Weighted clusters for the spin-1 bilinear-biquadratic model on a bond-depleted checkerboard lattice, J = (1, 0.5, 0.5), b = −2

Spins 1 sit on an infinite checkerboard lattice with 1/6 of its bonds removed. Its 2D cell has eight sites (A1 to A4, B1 to B4), and B2(−1,0) is B2 shifted by (−1,0) cells. Each cell's 20 bonds form three symmetry classes:
class 1, J₁ = 1: A1–A2, A1–A3, A2–A4, A3–A4 (making squares)
class 2, J₂ = 0.5: A1–B2(−1,0), A1–B3(−1,0), A2–B1(0,−1), A2–B4(0,−1), A3–B1, A3–B4, A4–B2, A4–B3 (making squares)
class 3, J₃ = 0.5: A1–B1, A1–B1(0,−1), A2–B2, A2–B2(−1,0), A3–B3, A3–B3(−1,0), A4–B4, A4–B4(0,−1) (making chains)
H = Σ J [Sᵢ·Sⱼ + b (Sᵢ·Sⱼ)²] counts each bond once, with b = −2 and ħ = 1. Bound the ground-state energy per site, e.

Bounds are rounded outwards (lower ones down, upper ones up), and a tiny safety margin can shift even round values. Gaps and percentages come from the printed numbers.

Let c₁, c₂, c₃ be the means of ⟨S·S⟩ over each class and q₁, q₂, q₃ those of ⟨(S·S)²⟩ over each class. Then e = 0.5 c₁ + 0.5 c₂ + 0.5 c₃ − q₁ − q₂ − q₃. One bond has S·S = −2, −1, 1 at total spin 0, 1, 2, with levels −10, −3, −1 in class 1; −5, −1.5, −0.5 in classes 2 and 3. Term by term, e ≥ −(1/2) × 10 − 2 × 5 = −15.0000.

Any state bounds e from above. These repeat a unit along the given cell vectors, perhaps with commuting or disjoint gates on top, so that interval arithmetic can evaluate them on the infinite lattice.
optimized unit | repeated by | e ≤
eight unentangled spins | (1,0) (0,1) | −6 + 10⁻⁶
one 9-site and one 7-site cluster | (1,1) (1,−1) | −7.0491
two 8-site clusters joined by four 3-site and two 2-site gates | (1,0) (0,2) | −7.2214

For Anderson's cluster bound, spread one cell's total couplings, 4 for c₁, 4 for c₂, 4 for c₃, −8 for q₁, −8 for q₂ and −8 for q₃, over the matching terms in a cluster, to make an operator W. Averaged over its symmetry copies, ⟨W⟩ = 8e in the ground state, so e ≥ λ/8 for its lowest eigenvalue λ. The weights can be tuned, and other terms added with weights that cancel over equivalent places, since neither changes that average. These are six of 49 clusters tried with tuned weights, each the best trade-off of bound and simplicity in its size range, except V, picked as a weaker contrast:
I, a triangle: A1, A3, B1
II, a triangle with two of its nine neighbours: A1, A3, B1, B3(−1,0), A4
III, A1 with its six neighbours: A1, A2, A3, B2(−1,0), B3(−1,0), B1, B1(0,−1)
IV, A1 with its six neighbours and one further site: A1, B2(−1,0), B3(−1,0), A4(−1,0), A2, A3, B1, B1(0,−1)
V, a class-2 square with four of its eight neighbours: A1, B2(−1,0), A4(−1,0), B3(−1,0), A2, A3, A2(−1,0), A3(−1,0)
VI, A1 with its six neighbours and three further sites: A1, B2(−1,0), B3(−1,0), A4(−1,0), A2, A3, B1, B1(0,−1), A2(−1,0), A3(−1,0)

The table has certified lower bounds on e, with the number of free weights in brackets. The gap is from a row's best bound to the best trial state's energy, relative to 3.2214, that state's depth below the infinite-temperature energy −4.
cluster | sites | bonds by class | equal weights | tuned weights | added pair terms | added four-site terms | gap | seconds
I | 3 | 1+1+1 | −9.0001 | none free | none free | not run | 55% | <0.1
II | 5 | 2+2+2 | −8.9436 | −8.3042 (6) | none free | none free | 34% | 0.1
III | 7 | 2+4+4 | −8.1050 | −7.5442 (4) | none free | none free | 10% | 0.3
IV | 8 | 2+6+4 | −8.3130 | −7.5418 (6) | none free | none free | 9.9% | 1
V | 8 | 4+4+4 | −8.3114 | none free | none free | none free | 34% | 0.1
VI | 10 | 4+6+6 | −8.2310 | −7.5320 (10) | −7.5299 (16) | not run | 9.6% | 36
On VI, tuned weights close 69% of the gap from −8.2310 and added pair terms 0.21%. The 7 sites of III beat the 8 of V by 0.7672.

Number the sites of III from 1 to 7. Each row's terms share its weight evenly.
for | terms | equal weight | mean in a ground state of that W | tuned weight
c₁ | 1–2, 1–3 | 4 | −0.465 | 4
c₂ | 1–4, 1–5 | 2 | −0.319 | 0.37
c₂ | 2–7, 3–6 | 2 | −0.900 | 3.63
c₃ | 1–6, 1–7 | 2 | −0.319 | 0.37
c₃ | 2–4, 3–5 | 2 | −0.900 | 3.63
q₁ | 1–2, 1–3 | −8 | 2.305 | −8
q₂ | 1–4, 1–5 | −4 | 2.184 | −10.53
q₂ | 2–7, 3–6 | −4 | 2.774 | 2.53
q₃ | 1–6, 1–7 | −4 | 2.184 | −10.53
q₃ | 2–4, 3–5 | −4 | 2.774 | 2.53
Equal weights let q₃ be 2.184 on 1–6 but 2.774 on the equivalent 2–4. Tuning gives these two terms the weights −5.3 and 1.3, and both means become 2.298 in a mixture of the tuned W's lowest states. For total Sᶻ = 0, 1, 2, 3, 4, W's lowest levels are −60.3530, −60.3530, −60.3525, −60.3525, −60.3517, and no other sector goes below the least of them. With these rounded weights, interval Cholesky factorization proves W ≥ −60.3530, so e ≥ −7.5442.

The best lower bound is the table's entry for VI with added pair terms, whose certificate isn't printed. So −7.5299 ≤ e ≤ −7.2214, which is 1.2214 to 1.5299 below the unentangled state's −6.
uncertified mean | optimum of cluster VI | best trial state | difference × coefficient in e
c₁ | −0.4855 | −0.6767 | −0.0956
c₂ | −0.4000 | −0.2965 | 0.0518
c₃ | −0.3983 | −0.2305 | 0.0839
q₁ | 2.3310 | 2.4672 | −0.1362
q₂ | 2.2768 | 2.1077 | 0.1691
q₃ | 2.2802 | 2.0446 | 0.2356
The last column adds up to 0.3086, which differs from cluster VI's gap of 0.3085 owing to rounding.

Retuning cluster IV, without added terms, at other values of b gives these bounds, beside some of its uncertified means:
b | e ≥ | q₁ | q₂ | q₃
−3.5 | −12.7563 | 2.35 | 2.30 | 2.32
−3 | −11.0157 | 2.35 | 2.30 | 2.31
−2.5 | −9.2768 | 2.35 | 2.29 | 2.31
−1.5 | −5.8209 | 2.24 | 2.28 | 2.28
−1 | −4.1336 | 2.20 | 2.24 | 2.25
0 | −1.0410 | 1.54 | 1.63 | 1.63
Used as a trial state at another b, the original ground state has energy e + (0.5 q₁ + 0.5 q₂ + 0.5 q₃)(b + 2), which can't be below that row's bound. Since e ≤ −7.2214, b = 0 gives 0.5 q₁ + 0.5 q₂ + 0.5 q₃ ≥ (−1.0410 + 7.2214)/2 ≥ 3.090 and b = −3.5 gives 0.5 q₁ + 0.5 q₂ + 0.5 q₃ ≤ (−12.7563 + 7.2214)/(−1.5) ≤ 3.690.